A ground-state bootstrap for a spin-½ chain with XXZ, YY and Z terms

Each site n ∈ ℤ has a spin ½, with Pauli matrices Xₙ, Yₙ, Zₙ, and

H = Σₙ [XₙXₙ₊₁Zₙ₊₂ − 0.5 YₙYₙ₊₁ − Zₙ].

Without a trial state, bound ⟨YₙYₙ₊₁⟩ and the energy per site, e, in every translation-invariant ground state.

Bounds are rounded outwards (lower ones down, upper ones up). Widths and percentages come from the printed bounds.

A ground state is stationary and no local operator A can lower its energy, so ⟨[H, A]⟩ = 0 and ⟨A†[H, A]⟩ ≥ 0. Here

[H, Xₙ] = 2i(−Yₙ + 0.5Yₙ₋₁Zₙ + 0.5ZₙYₙ₊₁ + Xₙ₋₂Xₙ₋₁Yₙ),
[H, Yₙ] = 2i(Xₙ − Xₙ₋₂Xₙ₋₁Xₙ + Xₙ₋₁ZₙZₙ₊₁ + ZₙXₙ₊₁Zₙ₊₂),
[H, Zₙ] = 2i(−0.5Yₙ₋₁Xₙ − 0.5XₙYₙ₊₁ − Xₙ₋₁YₙZₙ₊₁ − YₙXₙ₊₁Zₙ₊₂).

A semidefinite program over locally translation-invariant density matrices on four spins gives only ⟨YₙYₙ₊₁⟩ ≥ −1. Each line adds one equation, or the real part of one inequality, rescaled and with its strings translated to the origin. It was picked for its gain and brevity, from up to 12 violated ones tried at that step. Its value at the previous optimum and the program's new bound follow. Any last steps that gained almost nothing are left out.
- A = X₁ − 2Z₁X₂ − 2iZ₁Y₂: ⟨10Z₁ + 2X₁X₂ + 11Y₁Y₂ − 2Y₁Y₃ − 2Z₁Z₃ − 9X₁X₂Z₃ − 4Y₁Y₂Z₃ − Y₁Z₂Y₃ − 2X₁X₂X₃X₄⟩ ≥ 10 (was −12.22), and now ⟨YₙYₙ₊₁⟩ ≥ −0.023.
- A = X₁Y₂: ⟨Z₁ + 2X₁X₂ − 2Y₁Y₂ + 2Z₁Z₂ − 2X₁X₃ + Y₁Z₂Y₃ + 2X₁X₂Y₃Y₄ + 2X₁Z₂X₃Z₄⟩ = 0 (was 0.44), and now ⟨YₙYₙ₊₁⟩ ≥ −0.018.

Starting afresh from ⟨YₙYₙ₊₁⟩ ≤ 1:
- A = 2X₁ + 2iY₁ + Z₁X₂: ⟨4Z₁ + 6X₁X₂ + 3Y₁Y₂ + 2Z₁Z₃ − 17X₁X₂Z₃ + Y₁Z₂Y₃ + 2X₁X₂X₃X₄⟩ ≥ 8 (was 2.22), and now ⟨YₙYₙ₊₁⟩ ≤ 0.983.
- A = Y₁X₂: ⟨Z₁ + 2X₁X₂ − 2Y₁Y₂ + 2Z₁Z₃ + Y₁Z₂Y₃ − 2X₁X₂X₃X₄⟩ = 0 (was −3.47), and now ⟨YₙYₙ₊₁⟩ ≤ 0.860.
- A = Y₁ − 2iZ₁X₂ + 2Z₁Y₂: ⟨4Z₁ − 2X₁X₂ + 6Y₁Y₂ + 2Z₁Z₂ − 2X₁X₃ − 11X₁X₂Z₃ − 4Y₁Y₂Z₃ − Y₁Z₂Y₃ + 2X₁X₂Y₃Y₄ − 2X₁Z₂X₃Z₄⟩ ≥ 8 (was 6.38), and now ⟨YₙYₙ₊₁⟩ ≤ 0.843.
- A = X₁Y₂: ⟨Z₁ + 2X₁X₂ − 2Y₁Y₂ + 2Z₁Z₂ − 2X₁X₃ + Y₁Z₂Y₃ + 2X₁X₂Y₃Y₄ + 2X₁Z₂X₃Z₄⟩ = 0 (was −0.18), and now ⟨YₙYₙ₊₁⟩ ≤ 0.836.

Starting afresh from e ≤ 1.282:
- A = 2X₁X₂ + 2iX₁Y₂ − Y₁Y₂: ⟨13Z₁ + 6X₁X₂ + 4Y₁Y₂ − 6Z₁Z₂ − 13X₁X₂Z₃ − 2Y₁Y₂Z₃ − 2X₁X₂Z₄ + 4X₁X₂Z₃Z₄ + 2Z₁X₂X₃Z₄⟩ ≥ 6 (was −22.78), and now e ≤ 0.141.
- A = X₁ − Z₁X₂ − 2iZ₁Y₂: ⟨13Z₁ + 2X₁X₂ + 14Y₁Y₂ − 4Y₁Y₃ − 2Z₁Z₃ − 12X₁X₂Z₃ − 4Y₁Y₂Z₃ − Y₁Z₂Y₃ − 2X₁X₂X₃X₄⟩ ≥ 12 (was −6.71), and now e ≤ −0.443.
- A = 2X₁ + iY₁ + Z₁X₂: ⟨3Z₁ + 2X₁X₂ + 3Y₁Y₂ + 2Z₁Z₃ − 8X₁X₂Z₃ + Y₁Z₂Y₃ + 2X₁X₂X₃X₄⟩ ≥ 4 (was 2.37), and now e ≤ −0.457.

The state may be averaged over complex conjugation and over the Pauli strings that commute with H, which settles many equations. With the remaining ones that fit the window (for single strings A within it), and the inequalities of all A on k adjacent spins, the bounds are as follows. Widths are those of e, relative to the estimate |e| ≈ 1.39981 from the trial state below.

spins | k | equations | ⟨YₙYₙ₊₁⟩ | e | width / |e| | time
3 | 1 | 0 | −0.697 to 1 | −1.716 to 0.015 | 124% | 0.08 s
4 | 2 | 3 | 0.136 to 0.791 | −1.428 to −0.801 | 45% | 0.1 s
5 | 3 | 14 | 0.428 to 0.482 | −1.4038 to −1.345 | 4.2% | 0.7 s
6 | 3 | 61 | 0.435 to 0.470 | −1.4038 to −1.363 | 2.9% | 8 s

A matrix-product state of bond dimension 32 has ⟨YₙYₙ₊₁⟩ = 0.4533 and proves e ≤ −1.39981. On six spins:

conditions | ⟨YₙYₙ₊₁⟩
equations only | −0.755 to 0.751
equations, k = 1 | −0.050 to 0.722
equations, k = 2 | 0.271 to 0.588
equations, k = 3 | 0.435 to 0.470
e ≤ −1.39981 only | 0.423 to 0.513
equations, k = 3, e ≤ −1.39981 | 0.451 to 0.469

The interval from commutators, of width 0.035, is 2.6 times narrower than the one from the trial energy, of width 0.090. On six spins positivity alone gives e ≥ −1.4038, and commutators add nothing to these digits. Without a trial state, the best bounds are 0.435 ≤ ⟨YₙYₙ₊₁⟩ ≤ 0.470 and −1.4038 ≤ e ≤ −1.363. They come from the first table's row for six spins. The programs' certificates are not printed.